Raising a lower bound with batches of operators: 8 electrons in 6 orbitals of the cation C[NH+]=C=S with its N–H8 bond stretched to 1.20 Å

The cation C₂H₄NS⁺ (SMILES C[NH+]=C=S, with its heavy atoms numbered from the left), with its N–H8 bond stretched from 1.02 to 1.20 Å. Bond lengths in Å: N–C3 1.26; C3–S 1.52. We keep 8 electrons in 6 localized RHF/6-31G orbitals, and freeze the other 30. Filled in the mean field: 1 = s(S), 2 = σ(N–H8), 3 = π(N–C3), 4 = π(C3–S). Empty: 5 = σ*(N–H8), 6 = π*(N–C3–S).

Let a_p and b_p remove an up and a down electron from orbital p, and E_pq = a_p†a_q + b_p†b_q. Then H = Σ h_pq E_pq + ½ Σ (pq|rs) (E_pq E_rs − δ_qr E_ps) is defined by these rounded integrals, with h_pq = h_qp and (pq|rs) = (qp|rs) = (rs|pq). Any others are set to zero. That can drop small repulsion integrals, apart from their mean field, which we add to h. With that and the rounding, this H is only a model of the active space. Energies are in millihartree.
h11 = −3008, h22 = −3370, h33 = −3134, h44 = −2763, h55 = −2430, h66 = −2671, h12 = −12, h15 = −6, h25 = −365, h34 = −52, h36 = −135, h46 = 80
(11|11) = 572, (11|22) = 154, (11|33) = 186, (11|44) = 436, (11|55) = 145, (11|66) = 288, (22|22) = 696, (22|33) = 498, (22|44) = 194, (22|55) = 619, (22|66) = 355, (33|33) = 566, (33|44) = 243, (33|55) = 427, (33|66) = 439, (44|44) = 439, (44|55) = 178, (44|66) = 344, (55|55) = 638, (55|66) = 309, (66|66) = 477
(13|13) = 2, (14|14) = 74, (16|16) = 25, (23|23) = 38, (25|25) = 163, (26|26) = 16, (34|34) = 15, (35|35) = 16, (36|36) = 115, (46|46) = 76, (56|56) = 8
(11|15) = −4, (11|25) = 14, (11|34) = −8, (11|36) = −47, (11|46) = 96, (22|15) = 4, (22|25) = 67, (22|34) = −18, (22|36) = 123, (22|46) = −68, (33|15) = 2, (33|25) = 123, (33|34) = −4, (33|36) = 98, (33|46) = −90, (44|12) = 2, (44|25) = 22, (44|34) = 9, (44|36) = −58, (44|46) = 47, (55|15) = 4, (55|25) = −20, (55|34) = −15, (55|36) = 102, (55|46) = −55, (66|12) = 2, (66|25) = 77, (66|34) = 28, (66|36) = −27, (66|46) = −74
(12|25) = 2, (13|14) = −9, (13|16) = −6, (14|16) = 41, (16|26) = 2, (23|24) = −6, (23|26) = 23, (23|35) = 21, (23|45) = −3, (23|56) = 15, (24|26) = −4, (24|35) = −3, (24|56) = −3, (25|34) = −8, (25|36) = 49, (25|46) = −19, (26|35) = 13, (26|45) = −2, (26|56) = 10, (34|36) = −34, (34|46) = −20, (35|45) = −3, (35|56) = 11, (36|46) = 4, (45|56) = −2

E₀ is the lowest energy of this finite-basis H for 8 electrons with total spin 0. ⟨H⟩ is linear in the moments γ_pq = ⟨E_pq⟩ and Γ(pq|rs) = ⟨E_pq E_rs⟩ − δ_qr γ_ps, the spin-free one- and two-electron reduced density matrices (RDMs). As H is real, we can take the state to be real, with γ_pq = γ_qp and Γ(pq|rs) = Γ(rs|pq) = Γ(qp|sr). Minimizing ⟨H⟩ over all values of the moments that meet a chosen set of necessary conditions is a semidefinite program, and gives a lower bound (the variational 2-RDM method, or bootstrap).

Our operators are the excitations E_pq, the triplet excitations M_pq = √6 b_p†a_q, the singlet pairs S_pq = b_q a_p + b_p a_q, the triplet pairs T_pq = √6 a_q a_p, the hole pairs S† and T†, and c_p = √2 a_p and c†. The square roots only clear fractions. Averaging a state over all directions of its spin leaves γ and Γ unchanged, so we always do so, for trial states too. Then γ and Γ determine the averages of our operators' products, through ⟨a_p†a_q⟩ = γ_pq/2, ⟨a_p†b_r†b_s a_q⟩ = [2Γ(pq|rs) + Γ(ps|rq)]/6 and ⟨a_p†a_r†a_s a_q⟩ = [Γ(pq|rs) − Γ(ps|rq)]/6, and the same with a and b exchanged.

The N-representability conditions that we impose are:
- Sum rules, two for the number of electrons and one for the total spin: Σ γ_pp = 8, Σ_r Γ(pq|rr) = 7γ_pq and Σ_r Γ(pr|rq) = −2γ_pq.
- The square O†O has ⟨O†O⟩ ≥ 0 for every real combination O of the operators in a chosen basis, so that their moment matrix ⟨A†B⟩ is positive semidefinite. It has a block for each type of operator, and the constant 1 counts as type E. Complete blocks give the P (S, T), Q (S†, T†) and G (E, M) conditions.

For a cubic operator O, the three-body terms cancel in the anticommutator {O†, O} = O†O + OO†, which we take as its square. So ⟨{O†, O}⟩ ≥ 0 is one more condition on the same moments (Erdahl). Cubic operators in the basis get blocks of their own, with entries ⟨{A†, B}⟩. The blocks Ec and Ma hold the products E_pq c_r (spin 1/2) and M_pq a_r (spin 3/2), and if complete they give the T2 condition. Sc and Ta hold S_pq c_r (spin 1/2) and T_pq a_r (spin 3/2), and give T1. Not all are independent, as S_pq c_r + S_qr c_p + S_rp c_q = 0.

This H is small enough to diagonalize, so we do that first. To make a trial state, we take the main kets of the exact lowest state, and optimize and round their amplitudes. This trial state, which we don't normalize, gives an upper bound. In its kets, pq creates the singlet pair a_p†b_q† + a_q†b_p†, and pp creates a_p†b_p†.
ψ = 1000|11 22 33 44⟩ − 120|11 22 44 66⟩ − 106|11 33 44 55⟩ − 80|11 22 33 66⟩ − 29|11 22 36 44⟩ + 18|11 23 44 56⟩ − 17|11 25 36 44⟩ + 16|11 25 33 46⟩ + 14|11 44 55 66⟩ − 13|11 22 33 46⟩ − 11|22 33 44 66⟩ − 10|11 22 44 55⟩ + 10|11 33 55 66⟩ − 8|11 25 33 44⟩ − 8|11 33 44 66⟩ + 7|11 25 33 66⟩ − 6|11 25 44 66⟩ − 4|11 22 34 66⟩ + 4|11 26 33 45⟩ − 3|11 22 34 55⟩ + 3|11 33 46 55⟩ − |11 25 34 66⟩ + |11 34 55 66⟩
Its energy is U ≈ −15734.964, and its correlation energy, counted from its first ket, is 44. The orbitals hold 2.00, 1.97, 1.97, 1.99, 0.03 and 0.05 electrons, each rounded separately. By the gap we mean U minus the lower bound, and by a gain or loss a rise or fall of the lower bound. We also use E₀ to judge our progress and decide when to stop.

We start with every linear and quadratic operator in the basis. The bound is then −15736.857.

For a large molecule, one solve for each operator is too slow, so here we add batches of up to 5. A candidate is an operator or small group that would give its block a negative eigenvalue at the minimizer, and its square is that of the lowest eigenvector. In each round we shortlist up to 80 candidates, by cheap estimates that use ψ. Choices are made before rounding, and ties or very near ties are broken arbitrarily. Gains, losses and computed bounds follow from the rounded gaps, so a very small gain or loss shows as zero. Moments, matrix entries, weights and other diagnostics are each rounded from unrounded values, so they can disagree in the last digits, or show as zero when small. Numbers are computed in floating point unless they are called proved. Proved bounds are rounded outwards, and the windows between them come from the printed numbers, as do percentages. By the minimizer we mean the optimal moments, taken near their analytic centre if they aren't unique.

If a square averages to −v at the minimizer, forcing it up to zero should raise the bound by about kv²/2, where k is its stiffness. A new operator often gains more than that, since it allows other squares too. One extra solve gives the stiffness of every square: 1/k = gᵀ(∇²Φ)⁻¹g, where g is the gradient of that average with respect to the independent moments, and Φ = −μ Σ log det is the interior-point solver's barrier, summed over the blocks and scalar inequalities, at the central path's point with μ = gap/200.

Candidates can overlap, if they push the minimizer the same way. With C_ij = g_iᵀ(∇²Φ)⁻¹g_j, the overlap of two is C_ij/√(C_ii C_jj), and a batch's joint estimate is the maximum of w·v − wᵀCw/2 over weights w ≥ 0. We fill batches in several ways: by violation per operator, by estimate per operator, by whatever adds most to the joint estimate per operator, and by estimate within each of the two most promising blocks, if that gives a full batch that is new. To offset the factors √6, we divide the violations in blocks Ma and Ta by 1.5 before comparing them. We then solve again for each batch and keep the best. The gains of single candidates and pairs are shown only for comparison, and the pairs are mostly those with the lowest and highest overlaps.

The dual solution is a certificate: it writes ⟨H⟩ as the bound plus nonnegative terms, such as weighted squares. A term's slack is its value in ψ, so the slacks add up to the gap and show where the bound, or ψ, falls short. In a tight certificate, an operator's square can therefore have a large weight only if the operator nearly annihilates ψ. A certificate's split into squares isn't unique, so squares that we quote in different places can come from different splits.

Round 1. The gap is 1.893.
Terms with most slack, taking at most one from each block: the square of E65 + 0.77 E32 − 0.34 E42 − 0.34 E23 + … with weight 48 has 0.51; the square of T25† − 0.07 T36† − 0.04 T15† − 0.03 T34† + … with weight 118 has 0.30.
The off-diagonal moments that lower the minimizer's energy most, relative to ψ, are Γ(25|25) = −0.219 (−0.209 in ψ; coefficient 163 in ⟨H⟩, counting every term with this moment), Γ(36|36) = −0.242 (−0.234 in ψ; coefficient 115 in ⟨H⟩) and Γ(46|46) = −0.165 (−0.156 in ψ; coefficient 76 in ⟨H⟩).
The candidates in any of the batches:
add | lowest eigenvector of the enlarged matrix | eigenvalue −v | eigenvector's square in ψ | k | kv²/2 | gain
E62c5 | E62c5 | −0.0078 | 0.0012 | 13000 | 0.40 | 0.172
M11a3 | M11a3 | −0.0000055 | 0 | 64000 | <0.001 | 0.000
M22a3, M62a5 | 0.9 M62a5 − 0.5 M22a3 | −0.0083 | 0.00074 | 9600 | 0.33 | 0.295
M22a3, M62a5, M63a6 | 0.7 M62a5 − 0.6 M22a3 − 0.3 M63a6 | −0.010 | 0.0013 | 11000 | 0.55 | 0.484
M22a5, M65a6 | 0.8 M22a5 + 0.6 M65a6 | −0.0068 | 0.0027 | 5800 | 0.13 | 0.111
M62a5 | M62a5 | −0.0036 | 0.0011 | 9600 | 0.062 | 0.100
S22c4, S25c6, S55c4 | 0.9 S55c4 + 0.3 S25c6 + 0.1 S22c4 | −0.012 | 0.040 | 180 | 0.013 | 0.010
S26c5 | S26c5 | −0.0021 | 0.00054 | 9800 | 0.022 | 0.024
Some pairs of them:
one | other | overlap | gain from both
E62c5 | M22a5, M65a6 | 0.79 | 0.172
M22a5, M65a6 | M62a5 | −0.22 | 0.263
M22a5, M65a6 | S26c5 | 0.61 | 0.111
M62a5 | S26c5 | −0.55 | 0.164
The batches:
filled by | candidates | sum of estimates | joint estimate | gain
most violated | E62c5; S22c4, S25c6, S55c4; M62a5 | 0.475 | 0.42 | 0.262
highest estimates | E62c5; M22a3, M62a5, M63a6; S26c5 | 0.972 | 0.67 | 0.527
best joint estimate | E62c5; M22a3, M62a5; S26c5; M11a3 | 0.752 | 0.66 | 0.512
block Ma only | M22a3, M62a5, M63a6; M22a5, M65a6 | 0.68 | 0.58 | 0.504
We keep E62c5, M22a3, M62a5, M63a6 and S26c5.

Round 2. The gap is 1.366.
The candidates in any of the batches:
add | eigenvector | −v | in ψ | k | kv²/2 | gain
E23c5, E32c5, E56c5, E65c5 | 0.7 E32c5 − 0.6 E62c5 + 0.3 E65c5 − 0.2 E56c5 + … | −0.0042 | 0.0026 | 14000 | 0.12 | 0.126
E26c5 | E62c5 + 0.015 E26c5 | −0.00085 | 0.0012 | 44000 | 0.016 | 0.023
M22a4 | 0.8 M62a5 − 0.5 M22a3 + 0.3 M22a4 − 0.2 M63a6 | −0.00092 | 0.00074 | 31000 | 0.013 | 0.028
M22a6, M23a5, M24a5, M32a5 | 0.7 M22a6 + 0.6 M32a5 + 0.3 M23a5 − 0.2 M62a5 + … | −0.0070 | 0.00046 | 8500 | 0.21 | 0.204
M22a6, M23a5, M32a5 | 0.7 M32a5 + 0.6 M22a6 − 0.3 M62a5 + 0.3 M23a5 + … | −0.0058 | 0.0017 | 6500 | 0.11 | 0.113
M43a4 | 0.6 M63a6 + 0.6 M22a3 + 0.5 M43a4 − 0.2 M62a5 | −0.0014 | 0.0013 | 13000 | 0.013 | 0.019
M52a6 | 0.9 M62a5 − 0.3 M63a6 + 0.3 M22a3 + 0.2 M52a6 | −0.0022 | 0.0019 | 12000 | 0.029 | 0.060
Some pairs of them:
one | other | overlap | gain from both
E23c5, E32c5, E56c5, E65c5 | M22a6, M23a5, M24a5, M32a5 | 0.61 | 0.316
E23c5, E32c5, E56c5, E65c5 | M22a6, M23a5, M32a5 | 0.64 | 0.198
E23c5, E32c5, E56c5, E65c5 | M52a6 | 0.22 | 0.159
M22a4 | M43a4 | −0.32 | 0.086
The batches:
filled by | candidates | sum of estimates | joint estimate | gain
most violated | M52a6; M22a6, M23a5, M32a5; M43a4 | 0.152 | 0.11 | 0.233
highest estimates | M22a6, M23a5, M24a5, M32a5; M52a6 | 0.239 | 0.21 | 0.247
best joint estimate | M22a6, M23a5, M24a5, M32a5; M22a4 | 0.223 | 0.24 | 0.276
block Ec only | E23c5, E32c5, E56c5, E65c5; E26c5 | 0.136 | 0.12 | 0.132
We keep M22a4, M22a6, M23a5, M24a5 and M32a5.

Round 3. The gap is 1.090.
Slack in each block or other part of the certificate, leaving out any that rounds to zero: E 0.68, M 0.09, S 0.02, S† 0.08, T† 0.07, Ec 0.05, Ma 0.10.
Terms with most slack: the square of E25 + 0.55 E36 + 0.31 E33 − 1.09 + … with weight 227 has 0.31; the square of T25† + 0.58 T36† − 0.07 T46† + … with weight 72 has 0.07.
The candidates in any of the batches:
add | eigenvector | −v | in ψ | k | kv²/2 | gain
M32a4, M42a3 | 0.9 M42a3 + 0.4 M32a4 | −0.0073 | 0.0081 | 1200 | 0.032 | 0.029
M33a6 | 0.9 M33a6 − 0.3 M32a5 − 0.2 M23a5 + 0.2 M22a3 + … | −0.0015 | 0.00076 | 12000 | 0.014 | 0.021
M52a3 | 0.6 M22a3 + 0.5 M22a6 − 0.4 M62a5 − 0.021 M52a3 + … | −0.0011 | 0.0016 | 38000 | 0.023 | 0.048
M52a4 | M24a5 + 0.2 M22a4 − 0.1 M22a3 + 0.1 M52a4 + … | −0.014 | 0.034 | 240 | 0.024 | 0.056
M52a6 | 0.6 M22a3 − 0.5 M32a5 + 0.4 M62a5 + 0.2 M52a6 + … | −0.0028 | 0.0030 | 9900 | 0.039 | 0.043
S22c4, S55c4 | S55c4 − 0.2 S26c5 + 0.1 S22c4 | −0.015 | 0.047 | 110 | 0.012 | 0.015
Some pairs of them:
one | other | overlap | gain from both
M32a4, M42a3 | M33a6 | −0.47 | 0.106
M32a4, M42a3 | S22c4, S55c4 | 0.88 | 0.029
M52a4 | S22c4, S55c4 | 0.98 | 0.056
The batches:
filled by | candidates | sum of estimates | joint estimate | gain
most violated | M52a4; S22c4, S55c4; M32a4, M42a3 | 0.068 | 0.033 | 0.056
highest estimates | M52a6; M52a4; M52a3; M32a4, M42a3 | 0.118 | 0.079 | 0.189
best joint estimate | M52a6; M52a3; M33a6; M32a4, M42a3 | 0.108 | 0.13 | 0.203
We keep M32a4, M33a6, M42a3, M52a3 and M52a6. To see why M22a6 and M52a3 go together, note that M22a6|11 23 44 56⟩ = M52a3|11 22 33 44⟩ and M22a6|11 25 36 44⟩ = −M52a3|11 22 33 44⟩. In ψ, |11 23 44 56⟩, |11 25 36 44⟩ and |11 22 33 44⟩ have amplitudes 18, −17 and 1000, so they cancel in M22a6 − 0.035 M52a3. Its square averages to 0.011 in ψ, against 0.018 for M22a6 alone.

Round 4. The gap is 0.887.
The candidates in any of the batches:
add | eigenvector | −v | in ψ | k | kv²/2 | gain
E26c5 | E62c5 + 0.007 E26c5 | −0.00021 | 0.0010 | 120000 | 0.003 | 0.005
E42c2 | E62c5 − 0.1 E42c2 | −0.00059 | 0.0012 | 46000 | 0.008 | 0.012
E45c5 | E62c5 + 0.011 E45c5 | −0.00025 | 0.0011 | 100000 | 0.003 | 0.006
E56c2 | E62c5 + 0.03 E56c2 | −0.00011 | 0.0011 | 140000 | 0.001 | 0.002
E62c2 | E62c5 + 0.008 E62c2 | −0.00012 | 0.0011 | 130000 | 0.001 | 0.002
M34a5 | 0.8 M42a3 + 0.5 M32a4 + 0.2 M34a5 | −0.0017 | 0.0055 | 36000 | 0.052 | 0.033
M42a5 | 0.6 M42a5 − 0.6 M22a3 − 0.4 M22a6 − 0.3 M32a5 + … | −0.0017 | 0.0015 | 5100 | 0.007 | 0.019
M43a5, M44a5 | 0.8 M42a3 + 0.4 M32a4 − 0.4 M44a5 − 0.1 M43a5 | −0.0029 | 0.0037 | 26000 | 0.11 | 0.067
M44a6 | 0.8 M33a6 − 0.5 M44a6 − 0.1 M23a5 − 0.07 M62a5 + … | −0.00028 | 0.00055 | 22000 | 0.001 | 0.002
M52a4 | 0.6 M24a5 − 0.5 M22a6 − 0.4 M22a3 + 0.05 M52a4 + … | −0.0030 | 0.010 | 3900 | 0.018 | 0.051
M62a6, M63a5, M64a5 | 0.7 M42a3 + 0.5 M62a6 + 0.4 M32a4 + 0.2 M63a5 + … | −0.0059 | 0.0025 | 13000 | 0.23 | 0.128
M63a5 | 0.9 M42a3 + 0.5 M32a4 + 0.1 M63a5 | −0.0015 | 0.0060 | 29000 | 0.033 | 0.026
M64a5 | 0.9 M42a3 + 0.5 M32a4 − 0.2 M64a5 | −0.0020 | 0.0050 | 36000 | 0.072 | 0.038
Some pairs of them:
one | other | overlap | gain from both
E26c5 | E56c2 | 0.92 | 0.006
E42c2 | M44a6 | −0.19 | 0.017
E56c2 | E62c2 | 0.97 | 0.006
M34a5 | M44a6 | 0.01 | 0.036
The batches:
filled by | candidates | sum of estimates | joint estimate | gain
most violated | M52a4; M64a5; M34a5; M42a5; M63a5 | 0.182 | 0.086 | 0.130
highest estimates | M62a6, M63a5, M64a5; M43a5, M44a5 | 0.34 | 0.24 | 0.159
best joint estimate | M62a6, M63a5, M64a5; M44a6; M42a5 | 0.238 | 0.24 | 0.151
block Ec only | E42c2; E45c5; E26c5; E62c2; E56c2 | 0.016 | 0.008 | 0.038
We keep M43a5, M44a5, M62a6, M63a5 and M64a5.

Round 5. The gap is 0.728.
The candidates in any of the batches:
add | eigenvector | −v | in ψ | k | kv²/2 | gain
M22a5, M32a6, M34a5 | 0.7 M22a5 − 0.5 M62a6 + 0.3 M34a5 − 0.2 M32a6 + … | −0.0027 | 0.00090 | 14000 | 0.051 | 0.135
M33a5 | 0.6 M62a6 + 0.6 M44a5 − 0.3 M33a5 + 0.3 M63a5 + … | −0.0015 | 0.0017 | 26000 | 0.029 | 0.030
M42a5 | 0.5 M42a5 − 0.5 M22a3 − 0.4 M22a6 − 0.3 M32a5 + … | −0.0014 | 0.00088 | 7100 | 0.007 | 0.019
M42a6 | 0.9 M44a5 − 0.2 M42a6 − 0.2 M64a5 + 0.2 M42a3 + … | −0.0017 | 0.0012 | 19000 | 0.027 | 0.022
M53a5 | 0.7 M22a3 + 0.5 M22a6 − 0.4 M53a5 + 0.2 M63a6 + … | −0.00066 | 0.00044 | 100000 | 0.022 | 0.030
M62a3 | 0.8 M62a6 + 0.5 M44a5 + 0.2 M63a5 + 0.021 M62a3 + … | −0.0017 | 0.0010 | 29000 | 0.042 | 0.034
M64a6 | 0.6 M22a3 − 0.5 M33a6 + 0.4 M63a6 − 0.2 M64a6 + … | −0.00062 | 0.00080 | 100000 | 0.019 | 0.030
M65a6 | 0.6 M44a5 + 0.5 M62a6 − 0.5 M65a6 + 0.3 M63a5 + … | −0.0017 | 0.00088 | 16000 | 0.023 | 0.037
Some pairs of them:
one | other | overlap | gain from both
M22a5, M32a6, M34a5 | M53a5 | −0.22 | 0.144
M33a5 | M62a3 | 0.74 | 0.042
M42a6 | M62a3 | 0.66 | 0.040
M53a5 | M62a3 | 0.19 | 0.056
The batches:
filled by | candidates | sum of estimates | joint estimate | gain
most violated | M42a6; M65a6; M62a3; M33a5; M42a5 | 0.128 | 0.060 | 0.132
highest estimates | M62a3; M33a5; M42a6; M65a6; M53a5 | 0.143 | 0.071 | 0.117
best joint estimate | M62a3; M64a6; M22a5, M32a6, M34a5 | 0.112 | 0.11 | 0.180
We keep M22a5, M32a6, M34a5, M62a3 and M64a6.

Round 6. The gap is 0.548.
Slack by part: E 0.30, M 0.05, S 0.02, S† 0.06, T† 0.01, Ma 0.11.
Terms with most slack: the square of E25 + 0.44 E36 + 0.27 E33 − 0.72 + … with weight 289 has 0.21.
The candidates in any of the batches:
add | eigenvector | −v | in ψ | k | kv²/2 | gain
M32a3 | 0.8 M32a3 − 0.5 M22a5 − 0.3 M62a6 − 0.2 M63a5 + … | −0.0014 | 0.00017 | 17000 | 0.017 | 0.030
M33a5 | 0.6 M33a5 − 0.4 M42a3 − 0.3 M44a5 − 0.3 M32a4 + … | −0.0011 | 0.0010 | 35000 | 0.021 | 0.020
M42a5 | 0.5 M42a5 − 0.4 M32a5 + 0.4 M62a5 − 0.3 M22a6 + … | −0.0013 | 0.00068 | 11000 | 0.009 | 0.016
M42a6 | 0.8 M44a5 + 0.5 M22a5 − 0.2 M62a6 − 0.2 M42a6 + … | −0.00019 | 0.00038 | 58000 | 0.001 | 0.002
M45a6 | 0.6 M44a5 + 0.5 M34a5 + 0.4 M42a3 + 0.017 M45a6 + … | −0.00094 | 0.00089 | 35000 | 0.015 | 0.016
M52a5 | 0.8 M22a5 + 0.5 M52a5 + 0.2 M62a6 − 0.2 M34a5 + … | −0.00084 | 0.00017 | 38000 | 0.013 | 0.030
M63a4 | 0.6 M63a6 + 0.5 M22a3 − 0.4 M64a6 + 0.018 M63a4 + … | −0.00066 | 0.00039 | 57000 | 0.012 | 0.019
M65a6 | 0.5 M65a6 − 0.5 M44a5 − 0.4 M42a3 − 0.3 M32a4 + … | −0.00087 | 0.00078 | 54000 | 0.020 | 0.018
Some pairs of them:
one | other | overlap | gain from both
M33a5 | M45a6 | 0.65 | 0.036
M33a5 | M65a6 | 0.75 | 0.029
M42a5 | M42a6 | −0.33 | 0.020
M63a4 | M65a6 | 0.38 | 0.034
The batches:
filled by | candidates | sum of estimates | joint estimate | gain
most violated | M32a3; M42a5; M33a5; M45a6; M65a6 | 0.082 | 0.049 | 0.087
highest estimates | M33a5; M65a6; M32a3; M45a6; M52a5 | 0.086 | 0.047 | 0.102
best joint estimate | M33a5; M52a5; M63a4; M32a3; M42a6 | 0.064 | 0.072 | 0.109
We keep M32a3, M33a5, M42a6, M52a5 and M63a4.

Round 7. The gap is 0.439.
The candidates in any of the batches:
add | eigenvector | −v | in ψ | k | kv²/2 | gain
M13a5 | 0.8 M32a5 − 0.5 M62a5 + 0.3 M22a6 + 0.04 M13a5 + … | −0.00012 | 0.00029 | 350000 | 0.003 | 0.006
M34a6, M52a4, M54a5 | 0.8 M34a6 + 0.4 M64a6 + 0.3 M33a6 + 0.3 M54a5 + … | −0.0011 | 0.00011 | 62000 | 0.038 | 0.064
M35a6 | 0.8 M33a5 + 0.3 M22a5 − 0.3 M42a3 + 0.017 M35a6 + … | −0.00027 | 0.00014 | 510000 | 0.019 | 0.025
M42a5 | 0.5 M42a5 − 0.4 M32a5 − 0.4 M22a6 − 0.4 M63a6 + … | −0.00076 | 0.00060 | 16000 | 0.005 | 0.012
M43a4 | 0.5 M63a6 + 0.4 M22a6 − 0.4 M33a6 + 0.3 M43a4 + … | −0.00022 | 0.00014 | 260000 | 0.006 | 0.009
M62a4 | 0.6 M42a3 − 0.4 M52a5 + 0.4 M32a4 − 0.014 M62a4 + … | −0.00043 | 0.00076 | 52000 | 0.005 | 0.008
S33c4, S36c4, S66c4 | S66c4 − 0.3 S36c4 + 0.1 S33c4 + … | −0.0010 | 0.0018 | 9300 | 0.005 | 0.007
Some pairs of them:
one | other | overlap | gain from both
M13a5 | S33c4, S36c4, S66c4 | −0.24 | 0.015
M34a6, M52a4, M54a5 | M42a5 | 0.14 | 0.079
M34a6, M52a4, M54a5 | S33c4, S36c4, S66c4 | 0.49 | 0.064
M35a6 | M62a4 | 0.27 | 0.029
The batches:
filled by | candidates | sum of estimates | joint estimate | gain
most violated | M42a5; S33c4, S36c4, S66c4; M62a4 | 0.015 | 0.015 | 0.030
highest estimates | M35a6; M34a6, M52a4, M54a5; M43a4 | 0.063 | 0.062 | 0.083
best joint estimate | M35a6; M34a6, M52a4, M54a5; M13a5 | 0.060 | 0.063 | 0.086
We keep M13a5, M34a6, M35a6, M52a4 and M54a5.

Round 8. The gap is 0.353.
Slack by part: E 0.196, M 0.025, S 0.001, S† 0.060, T† 0.001, Ma 0.070.
The candidates in any of the batches:
add | eigenvector | −v | in ψ | k | kv²/2 | gain
M12a5 | 0.7 M32a3 + 0.5 M12a5 − 0.5 M52a5 − 0.1 M22a5 + … | −0.00060 | 0.00064 | 2900 | 0.001 | 0.001
M15a6 | 0.9 M62a5 − 0.3 M22a3 + 0.2 M63a6 + 0.003 M15a6 + … | −0.000046 | 0.00016 | 1300000 | 0.001 | 0.003
M25a6 | 0.6 M33a6 + 0.5 M22a6 + 0.4 M62a5 − 0.008 M25a6 + … | −0.00013 | 0.00018 | 280000 | 0.002 | 0.004
M42a5 | 0.6 M32a5 + 0.5 M22a6 − 0.4 M42a5 − 0.3 M33a6 + … | −0.00048 | 0.00034 | 33000 | 0.004 | 0.010
M43a6 | 0.7 M32a5 + 0.5 M43a6 − 0.3 M33a6 + 0.2 M22a6 + … | −0.00025 | 0.00025 | 97000 | 0.003 | 0.011
M45a6 | 0.8 M44a5 + 0.3 M34a5 + 0.2 M32a3 + 0.013 M45a6 + … | −0.00031 | 0.00024 | 99000 | 0.005 | 0.011
M53a4 | 0.7 M44a5 − 0.5 M33a5 − 0.2 M52a5 − 0.007 M53a4 + … | −0.00018 | 0.00033 | 140000 | 0.002 | 0.004
M62a4 | 0.6 M44a5 − 0.5 M62a6 − 0.3 M52a5 − 0.012 M62a4 + … | −0.00017 | 0.00034 | 180000 | 0.003 | 0.004
Some pairs of them:
one | other | overlap | gain from both
M12a5 | M53a4 | 0.02 | 0.006
M42a5 | M43a6 | −0.17 | 0.018
M45a6 | M53a4 | 0.35 | 0.013
M45a6 | M62a4 | 0.75 | 0.012
The batches:
filled by | candidates | sum of estimates | joint estimate | gain
most violated | M12a5; M42a5; M45a6; M43a6; M53a4 | 0.015 | 0.012 | 0.034
highest estimates | M45a6; M42a5; M43a6; M62a4; M25a6 | 0.017 | 0.013 | 0.037
best joint estimate | M45a6; M42a5; M43a6; M15a6; M25a6 | 0.015 | 0.014 | 0.039
We keep M15a6, M25a6, M42a5, M43a6 and M45a6.

With 40 operators added, the bound is −15735.278 and the gap is 0.314. We stop here to keep the program small.

To judge what completing one block would gain, we can add up kv²/2 over the negative eigenvectors that it would have at the last minimizer:
block | lowest eigenvalue | Σ kv²/2 | gain
Ec | −0.0019 | 0.15 | 0.251
Ma | −0.0012 | 0.017 | 0.027
Sc | −0.0012 | 0.017 | 0.019
Ta | 0 | 0 | 0.000
Completing every cubic block would leave a gap of 0.063.

Call an orbital full if it holds over 1.5 electrons in ψ, empty if under 0.5, and otherwise half-full. This is what the bound loses when a whole class of operators is taken out of the basis, leaving aside the constant and any linear operators:
block | takes electrons from | puts them into | operators | loss
Ec | empty, full | empty | 1 | 0.000
Ma | empty, full | full | 16 | 0.640
Ma | empty, empty | full | 4 | 0.037
Ma | full, full | full | 5 | 0.066
Ma | full, full | empty | 4 | 0.091
Ma | empty, full | empty | 9 | 0.449
Sc | empty, empty, full | – | 1 | 0.000

The sum-of-squares certificate for the conditions that we chose, rounded to rational numbers and verified in exact arithmetic, proves E₀ ≥ −15735.278. These are some of its main squares:
weight | operator | slack
366 | E25 + 0.24 E36 + 0.23 E33 − 0.81 + … | 0.189
111 | M22a5 + 0.46 M44a5 + 0.4 M33a5 + 0.35 M32a3 + … | 0.006
70 | M34a6 + 0.49 M64a6 + 0.44 M33a6 + 0.33 M54a5 + … | 0.010
67 | M32a5 + 0.31 M22a6 + 0.23 M63a6 + 0.23 M43a6 + … | 0.012
58 | M44a5 + 0.71 M33a5 + 0.44 M32a3 − 0.25 M52a5 + … | 0.008
28 | M33a5 + 0.47 M32a3 + 0.37 M32a6 − 0.15 M34a5 + … | 0.003
Since M34a6 puts an electron into the nearly full π(N–C3), and its adjoint puts an electron into the nearly full π(C3–S), both nearly annihilate ψ, and its square averages to only 0.087 there.
Since M32a5 takes an electron from the nearly empty σ*(N–H8), and its adjoint puts an electron into the nearly full σ(N–H8), both nearly annihilate ψ, and its square averages to only 0.0011 there.

With the trial state, we have proved −15735.278 ≤ E₀ ≤ −15734.963, a window of 0.315, or 0.72% of ψ's correlation energy. Our earlier diagonalization gave E₀ ≈ −15734.994, so the lower bound is off by 0.284 and the upper by 0.031.